A rational local energy for a quadratic-plus-quartic potential in three dimensions

(a) A particle in three dimensions has H = −∇² + V with V = r⁴/2 − r²/4 (ħ²/2m = 1). E₀ is its lowest energy. Bound E₀ by Barta's inequality, with a polynomial factor in the positive function, and by a trial state.
(b) As in (a), with V = 2r⁴ − r²/4.

Bounds are rounded outwards (lower ones down, upper ones up). Gaps and percentages come from the rounded numbers as printed.

(a) The ground state has no node, so work among radial states. Here ∇²ψ = ψ″ + 2ψ′/r, with weight r².

If ψ > 0 and U = Hψ/ψ, the energy of any gψ is ∫ψ²(g′² + Ug²) with the same weight, so E₀ ≥ inf U.

Take ψ = φ = e^(−r²/2). Then
  ψ′/φ = −r
  ∇²ψ/φ = r² − 3
  U = r⁴/2 − 5r²/4 + 3
  U − 71/32 = r⁴/2 − 5r²/4 + 25/32 = (1/2)(r² − 5/4)² ≥ 0
so E₀ ≥ 71/32 > 2.2187.

Take ψ = (1 + 3r²/8)φ with φ = e^(−13r²/16). Then
  ψ′/φ = −39r³/64 − 7r/8
  ∇²ψ/φ = 507r⁴/512 − 13r²/8 − 21/8
  U = (3r⁶/16 − 299r⁴/512 + 11r²/8 + 21/8)/(1 + 3r²/8)
  (3r² + 8)(U − 64/25) = 3r⁶/2 − 299r⁴/64 + 83r²/25 + 13/25 = (3/2)r²(r² − 13/8)² + (13/64)(r² − 8/5)² + 29r²/3200 ≥ 0
so E₀ ≥ 64/25 = 2.56.

Take ψ = (1 + 3r²/5 + 3r⁴/20)φ with φ = e^(−17r²/16). Then
  ψ′/φ = −51r⁵/160 − 27r³/40 − 37r/40
  ∇²ψ/φ = 867r⁶/1280 − 51r⁴/64 − 451r²/320 − 111/40
  U = (3r⁸/40 − 531r⁶/1280 + 367r⁴/320 + 371r²/320 + 111/40)/(1 + 3r²/5 + 3r⁴/20)
  (3r⁴ + 12r² + 20)(U − 537/200) = 3r⁸/2 − 531r⁶/64 + 5953r⁴/400 − 3613r²/400 + 9/5 = (3/2)(r⁴ − 177r²/64 + 13/12)² + (32661/204800)(r² − 4528/32661)² + 29818/816525 ≥ 0
so E₀ ≥ 537/200 = 2.685.

Upper bound. The mean energy of any trial state is at least E₀. The state ψ = e^(−ar²/2) has ⟨rⁿ⁺²⟩/⟨rⁿ⟩ = (n + 3)/(2a), and kinetic energy 3a/2. So ⟨H⟩ = 3a/2 + 15/(8a²) − 3/(8a), which has a minimum near a = 1.30, and a = 4/3 gives E₀ ≤ 2 + 135/128 − 9/32 = 355/128 < 2.7735.

A more flexible state does better. Take ψ = (1 + 5r²/8)φ with φ = e^(−15r²/16), so that ψ′/φ = −75r³/64 − 5r/8. Averaging over the normalized φ², ⟨rⁿ⁺²⟩/⟨rⁿ⟩ = 4(n + 3)/15, so ⟨r²⟩ = 4/5, ⟨r⁴⟩ = 16/15, ⟨r⁶⟩ = 448/225 and ⟨r⁸⟩ = 1792/375. Then
  norm = ⟨25r⁴/64 + 5r²/4 + 1⟩ = 5/12 + 1 + 1 = 29/12
  kinetic = ⟨5625r⁶/4096 + 375r⁴/256 + 25r²/64⟩ = 175/64 + 25/16 + 5/16 = 295/64
  potential = ⟨25r⁸/128 + 135r⁶/256 + 3r⁴/16 − r²/4⟩ = 14/15 + 21/20 + 1/5 − 1/5 = 119/60
and E₀ ≤ (295/64 + 119/60)/(29/12) = 6329/2320 < 2.7281.

So 2.6850 ≤ E₀ ≤ 2.7281, a gap of 1.6% of the zero-point energy (2.76). Numerically (uncertified) E₀ ≈ 2.72435. On the same scale the lower bounds 2.2187, 2.5600 and 2.6850 miss it by 18%, 6.0% and 1.4%, and the upper bounds 2.7735 and 2.7281 by 1.8% and 0.14%.

(b) Take ψ = φ = e^(−r²). Then
  ψ′/φ = −2r
  ∇²ψ/φ = 4r² − 6
  U = 2r⁴ − 17r²/4 + 6
  U − 11/3 = 2r⁴ − 17r²/4 + 7/3 = 2(r² − 17/16)² + 29/384 ≥ 0
so E₀ ≥ 11/3 > 3.666.

Take ψ = (1 + 3r²/5)φ with φ = e^(−27r²/20). Then
  ψ′/φ = −81r³/50 − 3r/2
  ∇²ψ/φ = 2187r⁴/500 − 81r²/20 − 9/2
  U = (6r⁶/5 − 631r⁴/250 + 19r²/5 + 9/2)/(1 + 3r²/5)
  (3r² + 5)(U − 217/50) = 6r⁶ − 631r⁴/50 + 299r²/50 + 4/5 = 6r²(r² − 11/10)² + (29/50)(r² − 32/29)² + 68/725 ≥ 0
so E₀ ≥ 217/50 = 4.34.

Take ψ = (1 + 23r²/25 + 17r⁴/50)φ with φ = e^(−17r²/10). Then
  ψ′/φ = −289r⁵/250 − 221r³/125 − 39r/25
  ∇²ψ/φ = 4913r⁶/1250 − 2601r⁴/1250 − 442r²/125 − 117/25
  U = (17r⁸/25 − 10877r⁶/5000 + 9627r⁴/2500 + 1643r²/500 + 117/25)/(1 + 23r²/25 + 17r⁴/50)
  (17r⁴ + 46r² + 50)(U − 91/20) = 34r⁸ − 10877r⁶/100 + 11519r⁴/100 − 45r² + 13/2 = (r² − 13/10)²[34(r² − 1/3)² + 992r²/507 + 8/117] + 5747r⁶/16900 + 49r⁴/1300 ≥ 0
so E₀ ≥ 91/20 = 4.55.

Upper bound. The state ψ = e^(−ar²/2) has ⟨rⁿ⁺²⟩/⟨rⁿ⟩ = (n + 3)/(2a), and kinetic energy 3a/2. So ⟨H⟩ = 3a/2 + 15/(2a²) − 3/(8a), which has a minimum near a = 2.12, and a = 2 gives E₀ ≤ 3 + 15/8 − 3/16 = 75/16 < 4.688.

A more flexible state does better. Take ψ = (1 + 4r²/5)φ with φ = e^(−3r²/2), so that ψ′/φ = −12r³/5 − 7r/5. Averaging over the normalized φ², ⟨rⁿ⁺²⟩/⟨rⁿ⟩ = (n + 3)/6, so ⟨r²⟩ = 1/2, ⟨r⁴⟩ = 5/12, ⟨r⁶⟩ = 35/72 and ⟨r⁸⟩ = 35/48. Then
  norm = ⟨16r⁴/25 + 8r²/5 + 1⟩ = 4/15 + 4/5 + 1 = 31/15
  kinetic = ⟨144r⁶/25 + 168r⁴/25 + 49r²/25⟩ = 14/5 + 14/5 + 49/50 = 329/50
  potential = ⟨32r⁸/25 + 76r⁶/25 + 8r⁴/5 − r²/4⟩ = 14/15 + 133/90 + 2/3 − 1/8 = 1063/360
and E₀ ≤ (329/50 + 1063/360)/(31/15) = 17159/3720 < 4.613.

So 4.550 ≤ E₀ ≤ 4.613, a gap of 1.4% of the zero-point energy (4.61). Numerically (uncertified) E₀ ≈ 4.6066. On the same scale the lower bounds 3.666, 4.340 and 4.550 miss it by 20%, 5.8% and 1.2%, and the upper bounds 4.688 and 4.613 by 1.8% and 0.14%.